Onsager's lower bound for Kr²⁴⁺

Kr²⁴⁺ (magnesium-like krypton) has 12 electrons and a fixed nucleus, with H = Σᵢ(−½∇ᵢ² − 36/rᵢ) + W (continuum, nonrelativistic, atomic units), where W sums 1/rᵢⱼ over 66 pairs. Bound its lowest energy E by replacing W with a one-electron potential.

Bounds are rounded outwards (lower ones down, upper ones up). Gaps and percentages come from the printed numbers.

The Hartree–Fock determinant [Ne] 3s² ¹S gives E ≤ −2377.1. Its repulsion, 337.1, is a spherical Hartree energy of 397.9 less X = 60.8 for exchange and self-interaction. Dropping W leaves hydrogenic shells with 2, 8 and 2 electrons, so E ≥ −36²(2/2 + 8/8 + 2/18) = −2736.0.

Smear each electron into a unit cloud ∝ exp(−|x − xᵢ|²/s²). By Newton's theorem two clouds repel by at most 1/rᵢⱼ, and the 12 clouds minus any screening charge σ have positive Coulomb energy, a square that we drop. If σ is a sum of Gaussians with charges q and radii a,

W ≥ Σᵢu(rᵢ) − D,  u(r) = Σq erf(r/√(a² + s²))/r − 1/(√(2π)s),  D = ΣΣqq′/√(π(a² + a′²)).

The electrons are now independent, so E is at least the sum of the 12 lowest levels of −½∇² − 36/r + u, less D. One Gaussian, with q = 10.9, a = 0.14 and s = 0.065, makes u = 10.9 erf(r/√0.023825)/r − 1/(0.065√(2π)) and D = 10.9²/(0.14√(2π)) ≤ 338.56. Sturm counts bound the levels from below, per electron: 1s² −576.88, 2s² −111.91, 2p⁶ −106.93, 3s² −47.80, so E ≥ −2114.76 − 338.56 ≥ −2453.4.

Mean radii run from 0.042 to 0.45, so let each electron take, at each r, the allowed s that makes u largest. Each row refits the parameters (the first four rows start from the later ones), and its gap is measured from −2377.1.

Gaussians in σ | total charge | allowed widths | E ≥ | gap | gap/X | seconds
1 | 10.9 | 0.065 | −2453.4 | 76.3 | 1.25 | 0.6
3 | 11.9 | 0.063 | −2450.3 | 73.2 | 1.20 | 0.4
3 | 11.9 | 0.046, 0.1 | −2438.4 | 61.3 | 1.01 | 0.5
3 | 12 | 0.038, 0.069, 0.15 | −2434.0 | 56.9 | 0.936 | 0.4
1 | 10.7 | all | −2438.4 | 61.3 | 1.01 | 0.3
2 | 11.4 | all | −2430.4 | 53.3 | 0.877 | 0.4
3 | 11.9 | all | −2429.6 | 52.5 | 0.863 | 1

Of the first row's gap, more Gaussians alone remove 4.1%, free widths alone 20%, and both 31%.

With the single width 0.063, (q, a) = (1.5, 0.068), (7.4, 0.14), (3, 0.35) gives D ≤ 340.68 and, per electron, the lower bounds 1s² −575.29, 2s² −111.98, 2p⁶ −106.98, 3s² −46.58, so E ≥ −2109.58 − 340.68 ≥ −2450.3.

The last row's (q, a) = (1.8, 0.043), (6.4, 0.13), (3.7, 0.34) gives D ≤ 362.09 (the unrounded sum of self-energies near 30.1, 126, 16.1 and cross terms near 94.9, 21.9, 73.4). At a few radii, with one term for each Gaussian and the smeared electron's self-energy last, adding the terms as rounded:

r | best s | u(r) | screened charge 36 − ru
0.02 | 0.030 | 37 + 54 + 12 − 13 = 90 | 34.2
0.05 | 0.037 | 28.3 + 51.1 + 12.1 − 10.8 = 80.7 | 32.0
0.1 | 0.055 | 17.2 + 43.8 + 11.8 − 7.3 = 65.5 | 29.5
0.2 | 0.094 | 8.9 + 29.5 + 10.7 − 4.2 = 44.9 | 27.0
0.5 | 0.24 | 3.59 + 12.68 + 6.74 − 1.66 = 21.35 | 25.3
1 | 0.51 | 1.79 + 6.35 + 3.62 − 0.78 = 10.98 | 25.0

Its lowest levels, beside those of the bare nucleus:

subshell | electrons | −36²/2n² | level ≥ | running sum
1s | 2 | −648 | −564.96 | −1129.92
2s | 2 | −162 | −110.40 | −1350.72
2p | 6 | −162 | −105.17 | −1981.74
3s | 2 | −72.0 | −42.87 | −2067.48

So E ≥ −2067.48 − 362.09 ≥ −2429.6, and the gap of 52.5 is 2.2% of the upper bound's size and 16% of the repulsion. Deleting each Gaussian in turn, without refitting, costs 27, 128 and 17.

Evaluating each step in the determinant splits the gap (uncertified):

source | first row | last row
smearing | 38.2 | 24.4
square: clouds about their mean | 34.0 | 27.5
square: that mean minus σ | 3.1 | 0.1
the rest: orbital relaxation, mesh and rounding | 1.0 | 0.5

The hole energy, u minus the potential of σ, stands in for exchange. Per electron:

orbital | ⟨r⟩ | s there | exchange | hole energy | ratio
1s | 0.042 | 0.035 | −12.2 | −18.3 | 1.5
2s | 0.18 | 0.085 | −4.37 | −7.57 | 1.7
2p | 0.16 | 0.077 | −4.19 | −8.56 | 2.0
3s | 0.45 | 0.22 | −1.29 | −3.16 | 2.4

Summed over the determinant's electrons, hole energies overshoot exchange by 12, 33 and 3.7 in shells n = 1, 2 and 3. The gap is 1.3 times the 3s orbital's binding energy, 41.6.